A one-dimensional cluster A₂BC with contact forces

The real line holds two bosons A of mass 3, one particle B of mass 1 and one particle C of mass 1. H = Σpᵢ²/2mᵢ + Σgᵢⱼδ(xᵢ − xⱼ) over six pairs (ħ = 1), where g(AA) = 1, g(AB) = −1, g(AC) = −4 and g(BC) = −3. Is A₂BC stable, and where is the bottom E of its spectrum?

Decimal bounds, including those on the margin of stability, are rounded outwards (lower ones down, upper ones up). Percentages come from the printed bounds.

A pair of reduced mass μ has the cusp exp(−κ|x|), with κ = −μg: κ(AA) = −1 × 3/2 = −3/2, κ(AB) = 1 × 3/4 = 3/4, κ(AC) = 4 × 3/4 = 3 and κ(BC) = 3 × 1/2 = 3/2. So AB is bound at −½ × 3/4 × 1 = −3/8, AC is bound at −½ × 3 × 4 = −6 and BC is bound at −½ × 3/2 × 3 = −9/4.

Hall–Post: the internal kinetic energy is the sum of the pairs' relative ones with weights (mᵢ + mⱼ)/8, and each weight divides that pair's energy. Dropping the AA repulsion leaves E ≥ −2 × (3/8)/(1/2) − 2 × 6/(1/2) − (9/4)/(1/4) = −69/2 = −34.5000.

Barta: E is at least the least Hψ/ψ of any positive ψ. The product ψ of the six cusps cancels every δ, and decays in each gap at the rate a = Σκ of the pairs spanning it. With vᵢ = −∂ᵢ ln ψ/mᵢ, the six orderings up to reflection have
ordering | a | v | Hψ/ψ = −Σ½mv² | probability
AABC | 9/4, 15/2, 15/2 | −3/4, −7/4, 0, 15/2 | −27/32 − 147/32 − 225/8 = −537/16 | 3/56
AACB | 9/4, 15/2, 3 | −3/4, −7/4, 9/2, 3 | −27/32 − 147/32 − 81/8 − 9/2 = −321/16 | 15/112
ABAC | 9/4, 15/4, 15/2 | −3/4, −3/2, −5/4, 15/2 | −27/32 − 9/8 − 75/32 − 225/8 = −519/16 | 3/28
ABCA | 9/4, 15/4, 9/4 | −3/4, −3/2, 3/2, 3/4 | −27/32 − 9/8 − 9/8 − 27/32 = −63/16 | 5/14
ACAB | 9/4, 15/4, 3 | −3/4, −3/2, 1/4, 3 | −27/32 − 9/8 − 3/32 − 9/2 = −105/16 | 15/56
BAAC | 3, 15/4, 15/2 | −3, −1/4, −5/4, 15/2 | −9/2 − 3/32 − 75/32 − 225/8 = −561/16 | 9/112
The least value, in BAAC, proves E ≥ −561/16 = −35.0625. The probabilities go as 1/Πa, and averaging gives E ≤ −3123/224 ≤ −13.9419.

The v need not be a gradient. Squaring ∂ᵢ + mᵢvᵢ proves E ≥ −max Σ½mv² whenever the separation speeds of two neighbours, before and after their exchange, add up to at least −2g: −2 for AA, 2 for AB, 8 for AC and 6 for BC. The optimum rounds to this, with v reversed and negated in mirror images.
ordering | v | Σ½mv²
AABC | −0.4, −1.4, −0.32, 5.7 | 19.4762
AACB | −0.75, −1.75, 3.75, 3.73 | 19.4252
ABAC | −1.15, −1.27, −0.35, 5.74 | 19.44775
ABCA | −2.06, −2.31, 0.69, 2.6 | 19.4115
ACAB | −2.4, −1.01, 1.49, 3.74 | 19.474
BAAC | −2.18, −0.06, −1.06, 5.55 | 19.46825
In BAAC, for instance, BA has 2.12 − 0.12 = 2 with ABAC, AA has 2 × (−1) = −2 and AC has 6.61 + 1.39 = 8 with BACA. Hence E ≥ −19.4762.

For an upper bound, let the rate in a gap depend freely on the two groups that it separates: a = 4.4 for A–ABC, 3.3 for B–A₂C, 6.3 for C–A₂B, 7.3 for A₂–BC and 5.6 for AB–AC.
ordering | probability | v | Σ½mv² | contacts Σga
AABC | 0.0970 | −22/15, −29/30, 1, 6.3 | 24.97 | 4.4 − 7.3 − 18.9 = −21.8
AACB | 0.1852 | −22/15, −29/30, 4, 3.3 | 18.07 | 4.4 − 29.2 − 9.9 = −34.7
ABAC | 0.1265 | −22/15, −1.2, −7/30, 6.3 | 23.87 | −4.4 − 5.6 − 25.2 = −35.2
ABCA | 0.1811 | −22/15, −1.2, 1.2, 22/15 | 7.893 | −4.4 − 16.8 − 17.6 = −38.8
ACAB | 0.2415 | −22/15, −1.2, 23/30, 3.3 | 10.27 | −17.6 − 22.4 − 3.3 = −43.3
BAAC | 0.1687 | −3.3, −23/30, −7/30, 6.3 | 26.25 | −3.3 + 5.6 − 25.2 = −22.9
The unrounded entries give E ≤ −17.2118, and sums of 3, 8 and 24 such functions, with identical particles told apart and then symmetrized, give −17.6301, −17.7854 and −17.8479 (1.2 s).

Against E ≤ −17.8479, relative gaps are 93% for Hall–Post, 96% for Barta and 9.0% for the unrounded v, whose bound is −19.4526 (20 ms). Dropping the AA repulsion lowers that to −21.118. Uncertified, the optimum's multipliers (and the trial state) give probability 0.181 (0.231) to ACAB, 0.198 (0.189) to AACB and 0.234 (0.185) to BAAC, the trial state's three likeliest orderings, while ⟨δ⟩ is 1.15 (1.94) for AA, 1.88 (2.04) for AB, 3.63 (3.34) for AC and 2.41 (2.29) for BC.

The same bound on the fragments gives thresholds of at least −13.2426 for B + A₂C, at least −10.4956 for A + ABC, −51/8 for AB + AC, −9/4 for A₂ + BC and at least −0.8188 for C + A₂B. So A₂BC is stable, by at least 4.6053, or about 26% of |E|.